Choosing N-representability conditions beyond P, Q and G: 9 electrons in 6 orbitals of the radical cation of sulfur dioxide with its O1–S and S–O3 bonds stretched to 2.25 Å

O₂S⁺, the radical cation of sulfur dioxide (SMILES O=S=O, with its heavy atoms numbered from the left), with its O1–S and S–O3 bonds stretched from 1.41 to 2.25 Å. It lies in the yz plane. We keep 9 electrons in 6 localized ROHF/cc-pVDZ orbitals of the doublet, and freeze the other 22. Filled in the mean field: 1 = s(O1), 2 = py(S), 3 = p(O1), 4 = px(O1). Half filled: 5 = pz(S). Empty: 6 = px(S).

H = Σ h_pq E_pq + ½ Σ (pq|rs)(E_pq E_rs − δ_qr E_ps), where E_pq = a_p†a_q + b_p†b_q, and a and b annihilate up and down electrons. Our bounds are for this finite model, defined by these rounded integrals, with h_pq = h_qp, (pq|rs) = (qp|rs) = (rs|pq) and all others zero. Repulsion integrals under 3 were replaced by their mean field. All energies are in millihartree.
h11 = −5752, h22 = −3278, h33 = −5039, h44 = −5000, h55 = −3114, h66 = −3051, h12 = 163, h13 = −7, h15 = 82, h23 = 10, h25 = 122, h35 = 280, h46 = 383
(11|11) = 803, (11|22) = 264, (11|33) = 760, (11|44) = 751, (11|55) = 245, (11|66) = 241, (22|22) = 474, (22|33) = 261, (22|44) = 263, (22|55) = 429, (22|66) = 411, (33|33) = 775, (33|44) = 691, (33|55) = 247, (33|66) = 240, (44|44) = 757, (44|55) = 244, (44|66) = 247, (55|55) = 491, (55|66) = 420, (66|66) = 451
(12|12) = 9, (13|13) = 154, (14|14) = 151, (15|15) = 7, (16|16) = 7, (23|23) = 3, (24|24) = 4, (25|25) = 26, (26|26) = 23, (34|34) = 38, (35|35) = 20, (45|45) = 3, (46|46) = 30, (56|56) = 25
(11|12) = −17, (11|15) = −26, (11|25) = −22, (11|35) = −82, (11|46) = −106, (22|13) = 6, (22|15) = 9, (22|35) = 25, (22|46) = 29, (33|12) = −16, (33|13) = −8, (33|15) = −22, (33|25) = −20, (33|35) = −84, (33|46) = −93, (44|12) = −16, (44|13) = −3, (44|15) = −22, (44|25) = −20, (44|35) = −71, (44|46) = −106, (55|12) = 3, (55|13) = 13, (55|15) = 9, (55|23) = −3, (55|35) = 35, (55|46) = 33, (66|13) = 7, (66|15) = 7, (66|35) = 26, (66|46) = 38
(12|25) = 3, (12|46) = 3, (13|15) = −24, (13|23) = −5, (13|25) = −3, (13|35) = −3, (13|46) = 3, (14|16) = −31, (14|24) = −6, (14|26) = −3, (14|45) = −6, (14|56) = 3, (15|35) = 6, (15|46) = 6, (23|25) = 4, (24|26) = 5, (25|46) = 3, (34|36) = −7, (34|45) = −6, (34|56) = 3, (35|46) = 20, (36|56) = 3, (45|56) = 4

How cheaply can we bound the energy E of the lowest doublet to within 0.03? The variational 2-RDM (two-electron reduced density matrix) lower bound, or bootstrap, is a semidefinite program. Its unknowns are the one- and two-body moments (expectation values), and it minimizes ⟨H⟩ under conditions that the true state meets. The moments that it finds, the minimizer, need not be those of any state. They can be taken real, and averaged over spin rotations and the changes of orbitals' signs that leave H unchanged. For an open shell, averaging over rotations makes the program smaller but the bound weaker. We start with the sum rules ⟨N⟩ = 9, ⟨E_pq N⟩ = 9⟨E_pq⟩ and ⟨S²⟩ = ¾, and with ⟨O†O⟩ ≥ 0 for every O that removes two electrons (the P condition), adds two (Q) or moves one (G). At each step we try further conditions, going on to larger ones, up to a limit, if none gains much. We shortlist them by their results, and from that list keep the cheapest that meets the target, or else the cheapest that gains at least three quarters as much as the best.

For orbital 1, say, α1 = a1†a1, β1 = b1†b1, α1′ = 1 − α1, n1 = E11, m1 = 2 − n1, q1 = n1 − 1, S1 is its spin, and z1, s1 and d1 project on zero, single and double occupation. A configuration lists the number of electrons in each orbital. The upper bound comes from a trial state, here the lowest doublet eigenvector, at −24934.283. Its main configurations, with their weights rounded down, are 222210 95.2%, 202212 3.4%, 222111 0.56%, 222012 0.16%, 221121 0.16%, 212220 0.11%. Numbers are computed in floating point unless they are called proved. Proved bounds are rounded outwards. Unproved energies and gains can be off by 1 in their last digit, as we round them so that they add up. Working uses the printed numbers, an expectation value given without working uses the unrounded moments, and a 0 may be a small number rounded.

Step 1. P, Q and G give −24935.099, which leaves a gap of 0.816. We show a few of the moments, rounded, in units of 10⁻⁴. We mostly pick ones that differ a lot from the trial state's, or that a test below depends on.
moment | meaning | trial state | minimizer
q5 | excess electrons in pz(S) | 38 | −419
s5 | pz(S) singly occupied | 9951 | 9555
m2q5 | holes in py(S) times excess electrons in pz(S) | 20 | 77
S4·S5 | spin correlation of px(O1) and pz(S) | −36 | −113
S4·S6 | spin correlation of px(O1) and px(S) | −39 | −79
E53 | an electron from p(O1) to pz(S) | 171 | 352
E64 | an electron from px(O1) to px(S) | 736 | 919
Against the trial state, the minimizer changes the terms of H that move no electrons by +3.46. Among the others, it saves most on moving an electron from px(O1) to px(S) (−1.52), then an electron from p(O1) to pz(S) (−1.19), then two electrons from p(O1) and px(O1) to pz(S) and px(S) (−0.54).

To find the numbered tests, we scan thousands of simple inequalities at the minimizer, and pick a few that it breaks, favouring short ones with a large estimated gain.

(1) An odd number of electrons in s(O1) and py(S) leaves a net spin. With Y = m1 + m2 + 2 m3 − 2 q5 − 1 and T = S1 + S2, Y + 2Tz is odd, so its square is at least 1, and averaging over rotations gives 3Y² + 4T² ≥ 3.
⟨Y²⟩ = ⟨5 − m1 − m2 + 4 q5 + 2 z1 + 2 z2 + 8 z3 − 4 s5 + 2 m1m2 + 4 m1m3 − 4 m1q5 + 4 m2m3 − 4 m2q5 − 8 m3q5⟩ = 50000 − 11 − 731 + 4(−419) + 2(0) + 2(346) + 8(3) − 4(9555) + 2(9) + 4(0) − 4(2) + 4(7) − 4(77) − 8(26) = 9600
⟨T²⟩ = ⟨¾ s1 + ¾ s2 + 2 S1·S2⟩ = ¾(11) + ¾(40) + 2(−7) = 24.25
⟨3Y² + 4T² − 3⟩ = 3(9600) + 4(24.25) − 30000 = −1103, which is impossible. The trial state gives 395. Mixing in 1103/1498 ≈ 74% of the trial state would repair it, so alone it can close at most that much of the gap.

(2) W = 3 S4·S5 + 2 S4·S6 vanishes unless px(O1) has an unpaired electron. If only orbital 5 has one too, W ≥ −9/4, and if only 6 has, W ≥ −3/2. If both have, W is 5/4 in the quartet and −5/4 ± ½√7 in the doublets. So, rounding down, W ≥ −(21/8) s4.
⟨(21/8) s4 + 3 S4·S5 + 2 S4·S6⟩ = (21/8)(154) + 3(−113) + 2(−79) ≈ −93, which is impossible. The trial state gives 33. So alone it can close at most 93/126 ≈ 74% of the gap.

Erdahl's T1 condition is ⟨O†O + OO†⟩ ≥ 0 for any sum O of products of three annihilators. The three-body terms cancel. T2 is like T1, but for products of a creator followed by two annihilators. T2′ extends T2 by letting each of its two squares add its own single annihilators, on any of the same orbitals, to O. Braces limit O to some orbitals. Three sets in braces give the orbitals for each of O's three factors. Doublet or quartet limits O to that spin.
A condition's cost is its number of Lagrange multipliers: one for an equation or inequality, and r(r + 1)/2 for each spin block with r rows, which makes 2034 for P, Q and G. Its least eigenvalue is that of its matrix at the current minimizer, in the moments' units, with a row for each distinct product of operators. Its gain is the rise in the bound when we add it and solve again.
To search for good orbitals for a type of condition, we estimate the gains of many choices, solve with up to three of the most promising, and list the best. Other candidates may just take the orbitals of a numbered test. In all we solve with 12 conditions, and list 6.
condition | cost | least eigenvalue | gain
(1) alone | 1 | – | 0.001
(2) alone | 1 | – | 0.065
T1 on {2,5,6} | 37 | −31 | 0.059
doublet T1 on {5}{2,6}{2,4,5} | 45 | −47 | 0.077
T2′ on {4}†{4}{2,5} | 58 | −4.6 | 0.007
T1 on {2,5,6}{2,5,6}{4,5,6} | 163 | −50 | 0.140
We keep T1 on {2,5,6}{2,5,6}{4,5,6}, and the gap falls to 0.676.

Step 2.
moment | meaning | trial state | minimizer
q5 | excess electrons in pz(S) | 38 | −500
s5 | pz(S) singly occupied | 9951 | 9370
S2·S5 | spin correlation of py(S) and pz(S) | 0 | 22
S4·S5 | spin correlation of px(O1) and pz(S) | −36 | −83
E53 | an electron from p(O1) to pz(S) | 171 | 437

(3) While px(O1) holds one electron, the other orbitals have spin 0 or 1, to make ½ in all. Then S4·S = ½(S² + S4² − (S − S4)²) is ¾ or −¼. So S4·S ≥ −¼ s4.
⟨S4·S⟩ = ⟨¾ s4 + S1·S4 + S2·S4 + S3·S4 + S4·S5 + S4·S6⟩ = ¾(121) + 0 + (−5) + (−4) + (−83) + (−61) ≈ −62
⟨¼ s4 + S4·S⟩ = ¼(121) + (−62) ≈ −32, which is impossible. The trial state gives 5.1.

(4) The spin of pz(S) can couple to py(S) only while that holds one electron, and S2·S5 is −¾ in a singlet and ¼ in a triplet. So S2·S5 ≤ ¼ s2.
⟨¼ s2 − S2·S5⟩ = ¼(35) − 22 = −13.25, which is impossible. The trial state gives 8.1.

We can ask that a few orbitals have a positive reduced density matrix, with only the electron numbers and spins that the other orbitals can complete. Its higher moments are new unknowns, shared with any other condition on those orbitals. A density matrix has a row for each allowed state. Higher moments are chosen to make the least eigenvalue as large as possible, even where kept conditions share them.
We solve with 28 conditions, and list 12. From a long list like this one we also drop some at random, but never the best of all.
condition | cost | least eigenvalue | gain
(3) alone | 1 | – | 0.067
(4) for every choice of orbitals | 30 | – | 0.005
doublet T1 on {5}{2,6}{2,4,5} | 45 | 1.5 | 0.000
density matrices of all pairs | 210 | −14 | 0.041
doublet T1 on {2,4,5,6} | 210 | −0.67 | 0.003
doublet T2 on {2}†{2,5,6}{1,2,4,5} | 210 | −38 | 0.048
T1 on {1,2,3,5} | 220 | −4.2 | 0.003
density matrices of {1,2,5}, {2,3,5}, {2,4,5} and {2,5,6} | 280 | −7.4 | 0.339
doublet T1 on {2,5,6}{4,5,6}{2,3,5,6} | 496 | −12 | 0.061
T2′ on {2}†{4,5,6}{1,2,4,5} | 510 | −39 | 0.052
T1 on {2,3,4,5,6} | 875 | −15 | 0.070
T2 on {2,4,6}†{2,5}{1,4,5,6} | 1266 | −44 | 0.068
The last addition has cut the gain of doublet T1 on {5}{2,6}{2,4,5} from 0.077 to 0.000. We keep the density matrices of {1,2,5}, {2,3,5}, {2,4,5} and {2,5,6}, and the gap falls to 0.337.

Step 3.
moment | meaning | trial state | minimizer
q5 | excess electrons in pz(S) | 38 | −337
s5 | pz(S) singly occupied | 9951 | 9563
S4·S6 | spin correlation of px(O1) and px(S) | −39 | −46
E53 | an electron from p(O1) to pz(S) | 171 | 373
E64n6 | an electron from px(O1) to px(S), times electrons in px(S) | −41 | −89

(5) This tests the amplitude for moving an electron from px(O1) to px(S) with the T2 operators u = b4†a4a6, v = b3†a4a5, w = b6†a4a6 and x = b5†a4a5, writing (u,v) for ⟨u†v + vu†⟩.
(u,u) = ⟨α4β4′α6 + α4′β4α6′⟩ = ⟨½ m4 − z4 + ⅔ S4·S6⟩ = 12
(v,v) = ⟨β3′α4α5 + β3α4′α5′⟩ = ⟨¼ m3 + ¼ m4 − ¼ m3m4 + ¼ m3q5 − ¼ m4q5 + ⅓ S3·S4 + ⅓ S3·S5 + ⅓ S4·S5⟩ = 16
(w,w) = ⟨α4α6β6′ + α4′α6′β6⟩ = ⟨½ n6 − d6 + ⅔ S4·S6⟩ = 221
(x,x) = ⟨α4α5β5′ + α4′α5′β5⟩ = ⟨½ s5 + ⅔ S4·S5⟩ = 4757
(u,v) = ⟨−a6†b3†b4a5⟩ = ⟨−⅓ E34E65 − ⅙ E64E35⟩ = −3
(u,w) = ⟨b6†b4α4′ − b6†b4α6⟩ = ⟨−½ E64n6 + ½ E64m4⟩ = 23
(u,x) = ⟨−a6†b5†b4a5⟩ = ⟨−⅙ E64 − ⅙ E64q5 − ⅓ E54E65⟩ = 228
(v,w) = ⟨−a5†b6†b3a6⟩ = ⟨−⅙ E53n6 − ⅓ E63E56⟩ = 8
(v,x) = ⟨b5†b3α4′ − b5†b3α5⟩ = ⟨−½ E53n5 + ⅓ E53m4 − ⅙ E54E43⟩ = −118
(w,x) = ⟨−a5†b6†b5a6⟩ = ⟨⅔ S5·S6⟩ = 16
For O = 20u − 3v − 2w − x, (O,O) = 400(12) + 9(16) + 4(221) + 4757 − 120(−3) − 80(23) − 40(228) + 12(8) + 6(−118) + 4(16) = −563, which is impossible. The trial state gives 3403. So alone it can close at most 563/3966 ≈ 14% of the gap.

We solve with 10 conditions, and list 7.
condition | cost | least eigenvalue | gain
(5) alone | 1 | – | 0.004
(5) with any coefficients | 10 | −1.3 | 0.005
density matrices of {1,2,3}, {1,2,4}, {1,2,6} and {4,5,6} | 280 | −2.5 | 0.202
T1 on {2,3,4,5,6} | 875 | −4.7 | 0.008
T2′ on {4,5,6}†{3,5}{3,4,6} | 981 | −7.7 | 0.043
doublet T2 on {4,5,6}†{4,6}{2,3,4,5} | 1035 | −9.6 | 0.023
T1 on {2,5,6}{1,2,3,5}{2,4,5,6} | 1217 | −5.6 | 0.010
We keep the density matrices of {1,2,3}, {1,2,4}, {1,2,6} and {4,5,6}, and the gap falls to 0.135.

Step 4. The unit is now 10⁻⁵.
moment | meaning | trial state | minimizer
n6 | electrons in px(S) | 8375 | 12684
q5 | excess electrons in pz(S) | 383 | −3358
s5 | pz(S) singly occupied | 99514 | 95428
E53 | an electron from p(O1) to pz(S) | 1710 | 3600
E52² | a pair from py(S) to pz(S) | −5 | −1776
Against the trial state, the minimizer changes the terms of H that move no electrons by +1.307. Among the others, it saves most on moving an electron from p(O1) to pz(S) (−0.595), then a pair from py(S) to pz(S) (−0.460), then an electron from px(O1) to px(S) (−0.275).

The stability condition is ⟨[O†, [H, O]]⟩ ≥ 0 for every combination O of the E_pq, which keeps N and S and so can't lower the energy.
We solve with 5 conditions, and list 4.
condition | cost | least eigenvalue | gain
density matrices of {1,3,4}, {1,3,5}, {1,3,6} and {1,4,5} | 280 | 0 | 0.000
stability condition | 666 | – | 0.000
T2′ on {3,4,5,6}†{5,6}{2,5,6} | 981 | −62 | 0.051
doublet T1 on {2,5,6}{2,4,5,6}{1,3,4,5,6} | 1275 | −42 | 0.008
We keep T2′ on {3,4,5,6}†{5,6}{2,5,6}, and the gap falls to 0.084.

Step 5.
moment | meaning | trial state | minimizer
n6 | electrons in px(S) | 8375 | 11338
q5 | excess electrons in pz(S) | 383 | −2104
s5 | pz(S) singly occupied | 99514 | 96763
E53 | an electron from p(O1) to pz(S) | 1710 | 2930
E52² | a pair from py(S) to pz(S) | −5 | −1317

We solve with 10 conditions, and list 7.
condition | cost | least eigenvalue | gain
density matrices of {1,3,4}, {1,3,5}, {1,3,6} and {1,4,5} | 280 | 0 | 0.000
density matrix of {3,4,5,6} | 297 | −6.4 | 0.049
T1 on {4,5,6}{4,5,6}{1,2,5,6} | 379 | −2.8 | 0.000
density matrices of {1,2,3,5} and {3,4,5,6} | 594 | −6.4 | 0.054
T1 on {1,2,4,5,6} | 875 | −13 | 0.000
doublet T1 on {2,5,6}{2,4,5,6}{1,3,4,5,6} | 1275 | −33 | 0.005
all of T1 | 2695 | −39 | 0.007
We keep the density matrices of {1,2,3,5} and {3,4,5,6}, and the gap falls to 0.030.

These five additions cost 2298, and meet the target, to these digits. Leaving out each addition in turn would lose 0.000, 0.056, 0.000, 0.000 and 0.054. For comparison, P, Q and G would leave 0.570 with all of T1 at a cost of 2695, or 0.198 with all of T2′ at a cost of 30201.

For the member of the multiplet with Sz = S, which S₊ annihilates, instead of the average over rotations, P, Q and G alone would cost 5772 and leave an energy gap of 0.006.

For the conditions that we kept, the Lagrange multipliers write H as a constant plus terms with nonnegative expectation values (a sum-of-squares certificate, too long to print). Rounding them and the trial state, checking in exact arithmetic and rounding the result outwards proves −24934.314 ≤ E ≤ −24934.283. Strictly, that window is slightly wider than the target.
Evaluating the certificate in the trial state shows where the remaining gap is, rounded so as to add up: 0.004 in Q, 0.009 in G, 0.010 in the density matrices of {1,2,5}, {2,3,5}, {2,4,5} and {2,5,6} and 0.007 in the density matrices of {1,2,3,5} and {3,4,5,6}. The other conditions have under 0.001 each.